A trapped particle with a non-parabolic dispersion

(a) A particle in four dimensions has the energy K + 4r², with ħ = 1 and K = 16p⁸ + p², where p is the size of its momentum. Enclose its lowest level, written 4E₀.
(b) As in (a), with K = 16p⁸ + 2p².
(c) As in (a), with K = 16p⁸ + 36p².

Bounds are rounded outwards (lower ones down, upper ones up). Gaps and percentages come from the rounded numbers as printed.

(a) In momentum space the trap acts as the kinetic energy and K as the potential. Renaming p as r and dividing by 4 gives H = −∇² + V. Here V = 4r⁸ + r²/4. The ground state has no node, so work among radial states. Here ∇²ψ = ψ″ + 3ψ′/r, with weight r³.

For real W(r), integrating ‖ψ′ + Wψ‖² by parts gives H = A†A + U, with A = d/dr + W and U = V + div W − W², where div W = W′ + 3W/r (it is enough to treat ψ that vanish near r = 0). As A†A ≥ 0, E₀ ≥ inf U, and a number lies under U if the difference can be written with no negative term.

With W = ar, U = 4r⁸ + (1/4 − a²)r² + 4a, and inf U is largest near a = 2.66. For W = 3r,
  div W = 12 and W² = 9r²
  U = 4r⁸ − 35r²/4 + 12
  U − 53/8 = 4r⁸ − 35r²/4 + 43/8 = 4(r⁴ − 2/3)² + (16/3)(r² − 105/128)² + 77/9216 ≥ 0
so E₀ ≥ 53/8 > 6.62.

Upper bound. The mean energy of any trial state is at least E₀. The state ψ = e^(−ar²/2) has ⟨rⁿ⁺²⟩/⟨rⁿ⟩ = (n + 4)/(2a), and kinetic energy 2a. So ⟨H⟩ = 2a + 480/a⁴ + 1/(2a), which has a minimum near a = 3.96, and a = 4 gives E₀ ≤ 8 + 15/8 + 1/8 = 10.

A more flexible state does better. Take ψ = (1 + 4r²)φ with φ = e^(−3r²), so that ψ′/φ = 2r − 24r³. Averaging over the normalized φ², ⟨rⁿ⁺²⟩/⟨rⁿ⟩ = (n + 4)/12, so ⟨r²⟩ = 1/3, ⟨r⁴⟩ = 1/6, ⟨r⁶⟩ = 1/9, ⟨r⁸⟩ = 5/54, ⟨r¹⁰⟩ = 5/54 and ⟨r¹²⟩ = 35/324. Then
  norm = ⟨16r⁴ + 8r² + 1⟩ = 8/3 + 8/3 + 1 = 19/3
  kinetic = ⟨576r⁶ − 96r⁴ + 4r²⟩ = 64 − 16 + 4/3 = 148/3
  potential = ⟨64r¹² + 32r¹⁰ + 4r⁸ + 4r⁶ + 2r⁴ + r²/4⟩ = 560/81 + 80/27 + 10/27 + 4/9 + 1/3 + 1/12 = 3599/324
and E₀ ≤ (148/3 + 3599/324)/(19/3) = 19583/2052 < 9.55.

So 6.62 ≤ E₀ ≤ 9.55, a gap of 31% of the zero-point energy. Numerically (uncertified) E₀ ≈ 9.345. On the same scale the lower bound misses it by 29%, and the upper bounds 10.00 and 9.55 by 7.0% and 2.2%.

(b) Here V = 4r⁸ + r²/2.

With W = ar, U = 4r⁸ + (1/2 − a²)r² + 4a, and inf U is largest near a = 2.68. For W = 3r,
  div W = 12 and W² = 9r²
  U = 4r⁸ − 17r²/2 + 12
  U − 41/6 = 4r⁸ − 17r²/2 + 31/6 = 4(r⁴ − 2/3)² + (16/3)(r² − 51/64)² + 5/2304 ≥ 0
so E₀ ≥ 41/6 > 6.83.

With W = br⁴ + ar, U = (4 − b²)r⁸ − 2abr⁵ + 7br³ + (1/2 − a²)r² + 4a, and inf U is largest near a = 2.41 and b = 1.45. For W = 36r⁴/25 + 121r/50,
  div W = 252r³/25 + 242/25 and W² = 1296r⁸/625 + 4356r⁵/625 + 14641r²/2500
  U = 1204r⁸/625 − 4356r⁵/625 + 252r³/25 − 13391r²/2500 + 242/25
  U − 7009/750 = (r − 1)²[(r − 1/2)²(1204r⁴/625 + 3612r³/625 + 17557r²/1875 + 1004r/125 + 502/375) + 849r⁴/500 + 741r³/1250] + 113r⁶/7500 ≥ 0
so E₀ ≥ 7009/750 > 9.34.

Upper bound. The state ψ = e^(−ar²/2) has ⟨rⁿ⁺²⟩/⟨rⁿ⟩ = (n + 4)/(2a), and kinetic energy 2a. So ⟨H⟩ = 2a + 480/a⁴ + 1/a, which has a minimum near a = 3.97, and a = 4 gives E₀ ≤ 8 + 15/8 + 1/4 = 81/8 < 10.13.

A more flexible state does better. Take ψ = (1 + 4r²)φ with φ = e^(−3r²), so that ψ′/φ = 2r − 24r³. Averaging over the normalized φ², ⟨rⁿ⁺²⟩/⟨rⁿ⟩ = (n + 4)/12, so ⟨r²⟩ = 1/3, ⟨r⁴⟩ = 1/6, ⟨r⁶⟩ = 1/9, ⟨r⁸⟩ = 5/54, ⟨r¹⁰⟩ = 5/54 and ⟨r¹²⟩ = 35/324. Then
  norm = ⟨16r⁴ + 8r² + 1⟩ = 8/3 + 8/3 + 1 = 19/3
  kinetic = ⟨576r⁶ − 96r⁴ + 4r²⟩ = 64 − 16 + 4/3 = 148/3
  potential = ⟨64r¹² + 32r¹⁰ + 4r⁸ + 8r⁶ + 4r⁴ + r²/2⟩ = 560/81 + 80/27 + 10/27 + 8/9 + 2/3 + 1/6 = 1939/162
and E₀ ≤ (148/3 + 1939/162)/(19/3) = 9931/1026 < 9.68.

So 9.34 ≤ E₀ ≤ 9.68, a gap of 3.6% of the zero-point energy. Numerically (uncertified) E₀ ≈ 9.487. On the same scale the lower bounds 6.83 and 9.34 miss it by 28% and 1.5%, and the upper bounds 10.13 and 9.68 by 6.8% and 2.0%.

(c) Here V = 4r⁸ + 9r².

With W = ar, U = 4r⁸ + (9 − a²)r² + 4a, and inf U is largest near a = 3.47. For W = 7r/2,
  div W = 14 and W² = 49r²/4
  U = 4r⁸ − 13r²/4 + 14
  U − 251/20 = 4r⁸ − 13r²/4 + 29/20 = 4(r⁴ − 3/8)² + 3(r² − 13/24)² + 7/960 ≥ 0
so E₀ ≥ 251/20 = 12.55.

Upper bound. The state ψ = e^(−ar²/2) has ⟨rⁿ⁺²⟩/⟨rⁿ⟩ = (n + 4)/(2a), and kinetic energy 2a. So ⟨H⟩ = 2a + 480/a⁴ + 18/a, which has a minimum near a = 4.46, and a = 9/2 gives E₀ ≤ 9 + 2560/2187 + 4 = 30991/2187 < 14.171.

A more flexible state does better. Take ψ = (1 + 2r²)φ with φ = e^(−3r²), so that ψ′/φ = −12r³ − 2r. Averaging over the normalized φ², ⟨rⁿ⁺²⟩/⟨rⁿ⟩ = (n + 4)/12, so ⟨r²⟩ = 1/3, ⟨r⁴⟩ = 1/6, ⟨r⁶⟩ = 1/9, ⟨r⁸⟩ = 5/54, ⟨r¹⁰⟩ = 5/54 and ⟨r¹²⟩ = 35/324. Then
  norm = ⟨4r⁴ + 4r² + 1⟩ = 2/3 + 4/3 + 1 = 3
  kinetic = ⟨144r⁶ + 48r⁴ + 4r²⟩ = 16 + 8 + 4/3 = 76/3
  potential = ⟨16r¹² + 16r¹⁰ + 4r⁸ + 36r⁶ + 36r⁴ + 9r²⟩ = 140/81 + 40/27 + 10/27 + 4 + 6 + 3 = 1343/81
and E₀ ≤ (76/3 + 1343/81)/3 = 3395/243 < 13.972.

So 12.550 ≤ E₀ ≤ 13.972, a gap of 10% of the zero-point energy. Numerically (uncertified) E₀ ≈ 13.9011. On the same scale the lower bound misses it by 9.7%, and the upper bounds 14.171 and 13.972 by 1.9% and 0.51%.